Lower bounds from smaller clusters, for a biexciton with hole mass 5 and electron masses 10 and 1 in a plane

Four point charges move in a continuous plane, with H = Σ pᵢ²/2mᵢ + Σᵢ<ⱼ qᵢqⱼ/rᵢⱼ and ħ = 1. Particles 1 to 4 have charges −1, +1, +1, −1 and masses 10, 5, 5, 1. E is the bottom of the spectrum, at zero total momentum, with identical particles symmetric in space. Labels such as 12 name groups of particles. Bound E by splitting H.

Bounds are rounded outwards (lower ones down, upper ones up). Gaps, and percentages of them, come from the printed numbers.

If H is split into pieces, E is at least the sum of their ground energies. An attraction −g/r with kinetic energy νk²/2, where the momentum k is conjugate to the separation, has the ground energy −2g²/ν. An isolated pair has ν = 1/mᵢ + 1/mⱼ:
attracting pairs | g | ν | energy alone
12, 13 | 1 | 0.3 | −20/3
24, 34 | 1 | 1.2 | −5/3

Drop the repulsions (14, 23) and divide each particle's kinetic energy equally among its attractions. Rounded down, the pairs get ν₁₂ = ν₁₃ = 0.15; ν₂₄ = ν₃₄ = 0.6, so E ≥ −2[2 × 1/0.15 + 2 × 1/0.6] ≥ −33.334. Better, particle 1 gives 0.5 to 12 and 0.5 to 13; 2 gives all to 12; 3 gives all to 13; 4 gives 0.5 to 24 and 0.5 to 34. Then ν₁₂ = ν₁₃ = 0.25; ν₂₄ = ν₃₄ = 0.5, and E ≥ −2[2 × 1/0.25 + 2 × 1/0.5] = −24.000.

At zero total momentum p₁ can be eliminated, and any combination Σcₙpₙ with cⱼ − cᵢ = 1 (and c₁ = 0) is conjugate to the separation of i and j. A semidefinite program picks
k₁₂ = p₂ + 0.19p₃ + 0.417p₄, ν₁₂ = 0.28
k₁₃ = 0.19p₂ + p₃ + 0.417p₄, ν₁₃ = 0.28
k₂₄ = −0.113p₂ + 0.044p₃ + 0.887p₄, ν₂₄ = 0.636
k₃₄ = 0.044p₂ − 0.113p₃ + 0.887p₄, ν₃₄ = 0.636
To three decimals, Σνk² is 0.299p₂² + 0.299p₃² + 1.098p₄² + 0.2p₂·p₃ + 0.2p₂·p₄ + 0.2p₃·p₄, and twice the kinetic energy is 0.3p₂² + 0.3p₃² + 1.1p₄² + 0.2p₂·p₃ + 0.2p₂·p₄ + 0.2p₃·p₄. Unrounded, the latter minus the former is positive semidefinite. So E ≥ −2[2 × 1/0.28 + 2 × 1/0.636] ≥ −20.576.

A triple can also keep part of a repulsion. Each takes a positive part of the kinetic form, which fixes its three ν (rounded here, with their shares of the isolated values; the rest of each is spent in triples that lack that pair). Its energy is at least inf (hφ)/φ for its Hamiltonian h and any φ > 0 (Barta). Here log φ is a polynomial of 255 terms in compactified distances, and Bernstein expansions verify the infimum. With optimized shares:
123: potential −0.74/r₁₂ − 0.74/r₁₃ + 0.92/r₂₃, with ν₁₂ = 0.2086 (70%), ν₁₃ = 0.2086 (70%), ν₂₃ = 0.1863 (47%). Its pair 12 alone would have −5.250, and the triple is above −5.3342.
124 (and likewise 134): potential −0.26/r₁₂ − 0.69/r₂₄ + 0.5/r₁₄, with ν₁₂ = 0.08952 (30%), ν₂₄ = 0.50097 (42%), ν₁₄ = 0.23310 (21%). Its pair 24 alone would have −1.901, and the triple is above −1.9323.
234: potential −0.31/r₂₄ − 0.31/r₃₄ + 0.08/r₂₃, with ν₂₄ = 0.4570 (38%), ν₃₄ = 0.4570 (38%), ν₂₃ = 0.0009 (0.23%). Its pair 24 alone would have −0.4206, and the triple is above −1.0570.
So E ≥ −5.3342 − 2 × 1.9323 − 1.0570 ≥ −10.256.

From above, 200 correlated Gaussians give E ≤ −9.168, in ball arithmetic. Relative to that energy:
pieces | E ≥ | gap | seconds
pairs, equal shares | −33.334 | 264% | –
pairs, tuned shares | −24.000 | 162% | –
pairs, mixed momenta | −20.576 | 124% | 0.02
triples | −10.256 | 12% | 130
Thus −10.256 ≤ E ≤ −9.168, from the row for triples. Triples close 90% of the gap that pairs leave.

The rest is uncertified. The triples' own trial energies add up to −10.061, so up to about 18% of their gap comes from bounding them, and the rest from the splitting. With the repulsions dropped, the best triples would give about −20.0. In the Gaussian state the repulsion is 2.57 (14) and 4.03 (23), or 58% of the pairs' gap of 11.408. Each triple's mean in that state exceeds its bound. The last column is the loss, relative to |E|, of the best splitting without that triple and its copies.
triple | mean | excess, over all copies | loss without it
123 | −5.0907 | 0.2435 | 46%
124 (×2) | −1.6068 | 0.6510 | 32%
234 | −0.8646 | 0.1924 | 3.2%

The relaxations' optimal ⟨1/r⟩, beside the Gaussian state's:
pairs | coupling | pairs' optimum | triples' optimum | Gaussians
12, 13 | −1 | 14.3 | 8.9 | 9.46
14 | +1 | dropped | 2.0 | 2.57
23 | +1 | dropped | 2.8 | 4.03
24, 34 | −1 | 6.29 | 3.6 | 3.02